A lower bound worked in full for nitryl chloride (NO₂Cl) with N–Cl at 3.2 Å, (4e, 4o)

The model geometry is planar C2v, with these bond lengths in Å: N–Cl 1.88; each N–O 1.18. Angle: O1–N–O2 133°. From there N–Cl is set to 3.2 Å, the pieces moving rigidly. H is the Coulomb Hamiltonian of 4 electrons in the 4 natural orbitals of a ¹A₁ CASSCF/def2-SVP solution, with 18 inner orbitals (9 a₁, 3 b₁, 6 b₂) kept full.

Orbitals (C2v labels; main atomic weights):
1 (a₂): nonbonding π; O 2p 99%
2 (a₁): σ(N–Cl); Cl 3p 52%, O 2p 20%
3 (a₁): σ*(N–Cl); Cl 3p 48%, O 2p 22%
4 (b₁): π*(N–O); O 2p 49%, N 2p 46%

With E_pq = Σ_σ a†_pσ a_qσ, and leaving out the constant energy of the nuclei and inner orbitals, H = Σ h_pq E_pq + ½ Σ (pq|rs)(E_pq E_rs − δ_qr E_ps). The integrals below, rounded to whole millihartrees (mEh), define this finite model, whose lower bounds say nothing about the continuum. Those not related to them by permutation symmetry are zero.
h₁₁ = −1589, h₂₂ = −1281, h₃₃ = −1257, h₄₄ = −1271, h₂₃ = −243
(11|11) = 517, (22|22) = 357, (33|33) = 369, (44|44) = 533, (11|22) = 275, (11|33) = 283, (11|44) = 495, (22|33) = 362, (22|44) = 310, (33|44) = 322
(12|12) = 5, (13|13) = 5, (14|14) = 176, (23|23) = 187, (24|24) = 11, (34|34) = 13
(11|23) = 137, (12|13) = 5, (22|23) = −1, (23|33) = 7, (23|44) = 162, (24|34) = 12

Enclose its lowest singlet energy E by a trial state and a certificate short enough to check.

Energy bounds are rounded outwards (lower ones down, upper ones up), and floors on eigenvalues and the certificate's constant are rounded down. Gaps come from the printed energies.

The determinant Φ with occupations |2200⟩ has E₀ = 2h₁₁ + 2h₂₂ + (11|11) + (22|22) + 4(11|22) − 2(12|12) = −3776. These orthogonal functions have its spin:
E₃₂²Φ/2, with coupling to Φ (23|23) = 187, lies −2h₂₂ + 2h₃₃ − (22|22) + (33|33) − 4(11|22) + 4(11|33) + 2(12|12) − 2(13|13) = 92 above it
E₄₁²Φ/2, with coupling to Φ (14|14) = 176, lies −2h₁₁ + 2h₄₄ − (11|11) + (44|44) − 4(11|22) + 4(22|44) + 2(12|12) − 2(24|24) = 780 above it
E₃₁²E₄₂²Φ/4, with coupling to Φ 0
On Φ and these, H − E₀ has the lower triangle [0; 187, 92; 176, 0, 780; 0, 176, 187, 884]. The coefficients 1, −0.78, −0.21, 0.17 give E ≤ −3776 − 309.7486/1.6814 ≤ −3960.22. Full CI, which is numerically exact, gives E ≤ −3960.253, so the correlation energy E₀ − E is 184.253 mEh.

On 4 electrons, H is a sum over pairs of K = (h + h′)/3 + v, where h and h′ act on the pair's two electrons and v is their repulsion. A singlet has on average 3 singlet and 3 triplet pairs. Each costs at least K's lowest eigenvalue for its spin (the D condition). The normalized pair 11 has 2×(−1589)/3 + 517 = −542.3, and 12 has (−1589 − 1281)/3 + 275 ± 5. Here are K's blocks, as rounded lower triangles, each with a floor on its eigenvalues that was proved by exact elimination.
Singlet 11, 22, 23, 33, 44: [−542.3; 5.0, −497.0; 7.1, −116.0, −297.0; 5.0, 187.0, −104.7, −469.0; 176.0, 11.0, 17.0, 13.0, −314.3] ≥ −671.2
Singlet 12, 13: [−676.7; 61.0, −660.7] ≥ −730.3
Singlet 14: at least −282.4
Singlet 24, 34: [−529.7; 93.0, −507.7] ≥ −612.4
Triplet 12, 13: [−686.7; 51.0, −670.7] ≥ −730.4
Triplet 14: at least −634.4
Triplet 23: −671.0
Triplet 24, 34: [−551.7; 69.0, −533.7] ≥ −612.3
So E ≥ −3×730.3 − 3×730.4 = −4382.1, a gap of 229% of the correlation energy.

Holes give the Q condition. The full shell has the Fock elements F₁₁ = −1589 + 517 + 2×275 − 5 + 2×283 − 5 + 2×495 − 176 = 848, F₂₂ = −1281 + 357 + 2×275 − 5 + 2×362 − 187 + 2×310 − 11 = 767, F₃₃ = −1257 + 369 + 2×283 − 5 + 2×362 − 187 + 2×322 − 13 = 841, F₄₄ = −1271 + 533 + 2×495 − 176 + 2×310 − 11 + 2×322 − 13 = 1316 and F₂₃ = 344, and the energy tr(h + F) = −1626. Its 4 holes have −F for h and the same repulsion, and form 3 singlet and 3 triplet pairs.
Singlet 11, 22, 23, 33, 44: [−48.3; 5.0, −154.3; 7.1, −163.6, 13.0; 5.0, 187.0, −152.3, −191.7; 176.0, 11.0, 17.0, 13.0, −344.3] ≥ −427.8
Singlet 12, 13: [−258.3; 27.3, −275.0] ≥ −295.3
Singlet 14: at least −50.4
Singlet 24, 34: [−373.3; 59.3, −384.0] ≥ −438.3
Triplet 12, 13: [−268.3; 17.3, −285.0] ≥ −295.9
Triplet 14: at least −402.4
Triplet 23: −361.0
Triplet 24, 34: [−395.3; 35.3, −410.0] ≥ −438.8
So E ≥ −1626 − 3×438.3 − 3×438.8 = −4257.3, a gap of 161%.

Subtracting squares first does better. Let γ_pq = ⟨E_pq⟩ and Γ_pq,rs = Σ_στ ⟨a†_pσ a†_qτ a_sτ a_rσ⟩ = Γ_qp,sr = Γ_rs,pq in a real state, so that ⟨H⟩ = Σ h_pq γ_pq + ½ Σ (pr|qs) Γ_pq,rs. ‖B‖² is ⟨B†B⟩ summed over any spin components, P†_pq = a†_p↑a†_q↓ + a†_q↑a†_p↓ (one term if p = q), and σ_pq = a†_p σ a_q with Pauli's matrices.
s₁ = ‖P†₂₃ − 0.99P†₂₂ − 0.79P†₃₃‖² = 3.6042 − 1.9801γ₂₂ − 1.6241γ₃₃ + 3.56γ₂₃ + 0.49005Γ₂₂,₂₂ + Γ₂₃,₂₃ + Γ₂₃,₃₂ + 0.31205Γ₃₃,₃₃ − 1.98Γ₂₂,₂₃ + 0.7821Γ₂₂,₃₃ − 1.58Γ₂₃,₃₃
s₂ = ‖σ₄₄ − 0.86σ₁₁ + 0.01σ₃₂ − 0.01σ₂₃‖² = 2.2188γ₁₁ + 0.0003γ₂₂ + 0.0003γ₃₃ + 3γ₄₄ − 2.2188Γ₁₁,₁₁ + 1.72Γ₁₄,₁₄ + 3.44Γ₁₄,₄₁ − 0.0004Γ₂₃,₂₃ − 0.0002Γ₂₃,₃₂ − 3Γ₄₄,₄₄ + 0.0006Γ₂₂,₃₃
s₃ = ‖P†₁₁ + 0.22P†₄₄‖² = 1.0484 − γ₁₁ − 0.0484γ₄₄ + 0.5Γ₁₁,₁₁ + 0.0242Γ₄₄,₄₄ + 0.22Γ₁₁,₄₄
s₄ = ‖E₂₃ + 0.8E₃₂ + 0.5E₄₄‖² = 0.64γ₂₂ + γ₃₃ + 0.25γ₄₄ + 1.64Γ₂₃,₃₂ + 0.25Γ₄₄,₄₄ + 1.6Γ₂₂,₃₃ + 1.8Γ₂₄,₃₄
s₅ = ‖σ₁₁ + 0.85σ₄₄ − 0.63σ₂₃ + 0.42σ₃₂‖² = 3γ₁₁ + 0.5292γ₂₂ + 1.1907γ₃₃ + 2.1675γ₄₄ − 3Γ₁₁,₁₁ − 1.7Γ₁₄,₁₄ − 3.4Γ₁₄,₄₁ − 1.1466Γ₂₃,₂₃ − 0.5733Γ₂₃,₃₂ − 2.1675Γ₄₄,₄₄ + 0.42Γ₁₂,₁₃ + 0.84Γ₁₂,₃₁ + 1.5876Γ₂₂,₃₃ + 0.357Γ₂₄,₃₄ + 0.714Γ₂₄,₄₃

In ⟨H⟩ − 90.2s₁ − 39.4s₂ − 397.9s₃ − 20.3s₄ − 12s₅, these coefficients change:
constant: −3.6042×90.2 − 1.0484×397.9 ≥ −742.26
γ₁₁: −1589 − 2.2188×39.4 + 397.9 − 3×12 ≈ −1314.52
γ₂₂: −1281 + 1.9801×90.2 − 0.0003×39.4 − 0.64×20.3 − 0.5292×12 ≈ −1121.75
γ₃₃: −1257 + 1.6241×90.2 − 0.0003×39.4 − 20.3 − 1.1907×12 ≈ −1145.11
γ₄₄: −1271 − 3×39.4 + 0.0484×397.9 − 0.25×20.3 − 2.1675×12 ≈ −1401.03
γ₂₃: −486 − 3.56×90.2 ≈ −807.11
Γ₁₁,₁₁: 258.5 + 2.2188×39.4 − 0.5×397.9 + 3×12 ≈ 182.97
Γ₁₄,₁₄: 495 − 1.72×39.4 + 1.7×12 ≈ 447.63
Γ₁₄,₄₁: 176 − 3.44×39.4 + 3.4×12 ≈ 81.26
Γ₂₂,₂₂: 178.5 − 0.49005×90.2 ≈ 134.3
Γ₂₃,₂₃: 362 − 90.2 + 0.0004×39.4 + 1.1466×12 ≈ 285.57
Γ₂₃,₃₂: 187 − 90.2 + 0.0002×39.4 − 1.64×20.3 + 0.5733×12 ≈ 70.4
Γ₃₃,₃₃: 184.5 − 0.31205×90.2 ≈ 156.35
Γ₄₄,₄₄: 266.5 + 3×39.4 − 0.0242×397.9 − 0.25×20.3 + 2.1675×12 ≈ 396.01
Γ₁₁,₄₄: 176 − 0.22×397.9 ≈ 88.46
Γ₁₂,₁₃: 274 − 0.42×12 = 268.96
Γ₁₂,₃₁: 10 − 0.84×12 = −0.08
Γ₂₂,₂₃: −2 + 1.98×90.2 ≈ 176.6
Γ₂₂,₃₃: 187 − 0.7821×90.2 − 0.0006×39.4 − 1.6×20.3 − 1.5876×12 ≈ 64.9
Γ₂₃,₃₃: 14 + 1.58×90.2 ≈ 156.52
Γ₂₄,₃₄: 324 − 1.8×20.3 − 0.357×12 ≈ 283.18
Γ₂₄,₄₃: 24 − 0.714×12 ≈ 15.43
Sharing each, unrounded, among its equal moments gives new integrals, and a new K.
Singlet 11, 22, 23, 33, 44: [−510.41; 5.00, −479.24; 7.07, −65.37, −399.65; 5.00, 64.90, −79.56, −450.70; 88.46, 11.00, 16.97, 13.00, −142.01] ≥ −532.12
Singlet 12, 13: [−532.09; −0.08, −531.88] ≥ −532.12
Singlet 14: at least −376.29
Singlet 24, 34: [−519.93; 14.79, −513.71] ≥ −531.94
Triplet 12, 13: [−542.09; 0.00, −541.88] ≥ −542.09
Triplet 14: at least −538.82
Triplet 23: at least −540.44
Triplet 24, 34: [−541.93; −0.65, −539.71] ≥ −542.11
So E ≥ −742.26 − 3×532.12 − 3×542.11 = −3964.95, a gap of 2.5%, and with the short trial state −3964.95 ≤ E ≤ −3960.22.

What each square buys, with the weights optimized afresh each time:
square | E ≥ with those up to it | E ≥ with all but it
s₁ | −4108.0 | −4178
s₂ | −4098.5 | −4071.8
s₃ | −3991.3 | −4098.5
s₄ | −3977.4 | −3981.4
s₅ | −3964.9 | −3977.4

A semidefinite program over all squares of aa, a†a† and a†a (DQG) certifies −3960.696 (a gap of 0.24%, in 0.03 s). Adding T1 and T2′, the sums of two squares of cubic operators whose three-electron terms cancel, gives −3960.256 (a gap of 0.0016%, in 0.06 s).